Bottom of the lowest band, from local energies, in an oblique lattice with plane group p1

A particle in the infinite continuum has H = −∇² + V, where

V = −0.4 C₁ − 0.3 C₂ + 0.2 C₃
C₁ = cos x
C₂ = sin y
C₃ = cos(x − y)

The coordinates are the phases bᵢ·r of the cell's reciprocal basis, so ∇² = ∂x² + 0.5∂x∂y + 1.5∂y², with energies in units of ħ²b₁²/2m. Reciprocal vectors G = (h, j) have integer entries, and |G|² = h² + 0.5hj + 1.5j². Bound the least energy E₀, which is measured from V's mean.

Bounds are rounded outwards (lower ones down, upper ones up). Percentages come from the printed numbers.

Term by term V ≥ −(0.4×1 + 0.3×1 + 0.2×1) = −0.9, and subdividing the cell proves V ≥ v = −0.79. To improve on E₀ ≥ −0.79, write H = (∇ + ∇S)†·(∇ + ∇S) + ε, with S real and periodic. Here ε = V + ∇²S − |∇S|² is the local energy of exp(−S). The first term is nonnegative and annihilates exp(−S), so min ε ≤ E₀ ≤ max ε (Barta).

Build S from C₁, C₂ and C₃. Each symmetrized wave C below has −∇²C = tC, so its coefficient in ∇Cᵢ·∇Cⱼ is that in CᵢCⱼ times (tᵢ + tⱼ − t)/2.

wave | t | size at most
C₁ | 1 | 1
C₂ | 1.5 | 1
C₃ | 2 | 1
C₄ = sin x | 1 | 1
C₅ = cos y | 1.5 | 1
C₆ = sin(x − y) | 2 | 1
C₇ = sin(x + y) | 3 | 1
C₈ = cos 2x | 4 | 1
C₉ = cos(2x − y) | 4.5 | 1
C₁₀ = sin(x − 2y) | 6 | 1
C₁₁ = cos 2y | 6 | 1
C₁₂ = cos(2x − 2y) | 8 | 1

C₁² = 1/2 + (1/2) C₈, so |∇C₁|² = 1/2 − (1/2) C₈
C₁C₂ = −(1/2) C₆ + (1/2) C₇, so ∇C₁·∇C₂ = −(1/8) C₆ − (1/8) C₇
C₁C₃ = (1/2) C₅ + (1/2) C₉, so ∇C₁·∇C₃ = (3/8) C₅ − (3/8) C₉
C₂² = 1/2 − (1/2) C₁₁, so |∇C₂|² = 3/4 + (3/4) C₁₁
C₂C₃ = (1/2) C₄ − (1/2) C₁₀, so ∇C₂·∇C₃ = (5/8) C₄ + (5/8) C₁₀
C₃² = 1/2 + (1/2) C₁₂, so |∇C₃|² = 1 − C₁₂

For S = s₁C₁ + s₂C₂ + s₃C₃, ε has mean −0.5 s₁² − 0.75 s₂² − s₃², and its terms include C₁ times −0.4 − s₁, C₂ times −0.3 − 1.5 s₂ and C₃ times 0.2 − 2 s₃.

The coefficients −0.4, −0.2 and 0.1 would make ∇²S cancel V. Tuned for a term-by-term estimate, S = −0.38 C₁ − 0.2 C₂ + 0.1 C₃ gives
ε = −0.1122 − 0.02 C₁ + 0.025 C₄ + 0.0285 C₅ + 0.019 C₆ + 0.019 C₇ + 0.0722 C₈ − 0.0285 C₉ + 0.025 C₁₀ − 0.03 C₁₁ + 0.01 C₁₂.
The waves add up to at most 0.2772 in size, so E₀ ≥ −0.390.

Tuned for the true minimum, S = −0.27 C₁ − 0.16 C₂ + 0.094 C₃ gives
ε = −0.064486 − 0.13 C₁ − 0.06 C₂ + 0.012 C₃ + 0.0188 C₄ + 0.019035 C₅ + 0.0108 C₆ + 0.0108 C₇ + 0.03645 C₈ − 0.019035 C₉ + 0.0188 C₁₀ − 0.0192 C₁₁ + 0.008836 C₁₂.
At (0, π/2), ε ≈ −0.208, and subdivision proves −0.222 ≤ ε ≤ 0.19 everywhere.

Since min ε is concave in S, it can be maximized numerically, and then proved by subdivision. The listed waves join S in order of their terms' sizes in the last ε above. The shortfall is measured from the upper end of −0.11524 ≤ E₀ ≤ −0.11523, which Ritz's method and a Schur complement give in 441 fully symmetric functions (the ground state is positive, so it has that symmetry).

waves in S | rounded coefficients of C₁, C₂, C₃ | E₀ ≥ | relative shortfall | time
C₁, C₂ and C₃ | −0.28, −0.16, 0.093 | −0.221 | 92% | 30 ms
+ C₈, C₁₁ | −0.35, −0.19, 0.088 | −0.170 | 48% | 47 ms
+ C₄, C₅, C₉ | −0.36, −0.19, 0.092 | −0.156 | 35% | 36 ms
+ C₆, C₇, C₁₀, C₁₂ | −0.36, −0.19, 0.098 | −0.134 | 16% | 81 ms
+ 12 more from the previous row's ε | −0.37, −0.19, 0.10 | −0.1239 | 7.5% | 0.2 s
+ 24 more from the previous row's ε | −0.38, −0.19, 0.10 | −0.1203 | 4.4% | 0.3 s

Second-order perturbation theory gives −0.4²×(1/2)/1 − 0.3²×(1/2)/1.5 − 0.2²×(1/2)/2 ≈ −0.1200, which is provably too low, by about 4.1% of |E₀|.

Scale V by λ, and compare the first row's bound and relative shortfall with those of the Schur complement on the 7 functions of least t, which lowers λV among the rest to a floor proved afresh for each λ. Barta's bounds use the unrounded coefficients.

λ | E₀ at most | floor of λV | rounded coefficients in S | Barta | Schur
0.25 | −0.00747967 | −0.198 | −0.094, −0.048, 0.026 | −0.01842 (146%) | −0.00748037 (0.0094%)
1 | −0.11523 | −0.79 | −0.28, −0.16, 0.093 | −0.221 (92%) | −0.11591 (0.59%)
4 | −1.32 | −3.16 | −0.66, −0.40, 0.26 | −1.69 (28%) | −1.57 (19%)
16 | −8.70 | −12.7 | −1.4, −0.91, 0.61 | −9.29 (6.8%) | −12.33 (42%)

Barta's bound is the higher only at λ = 16.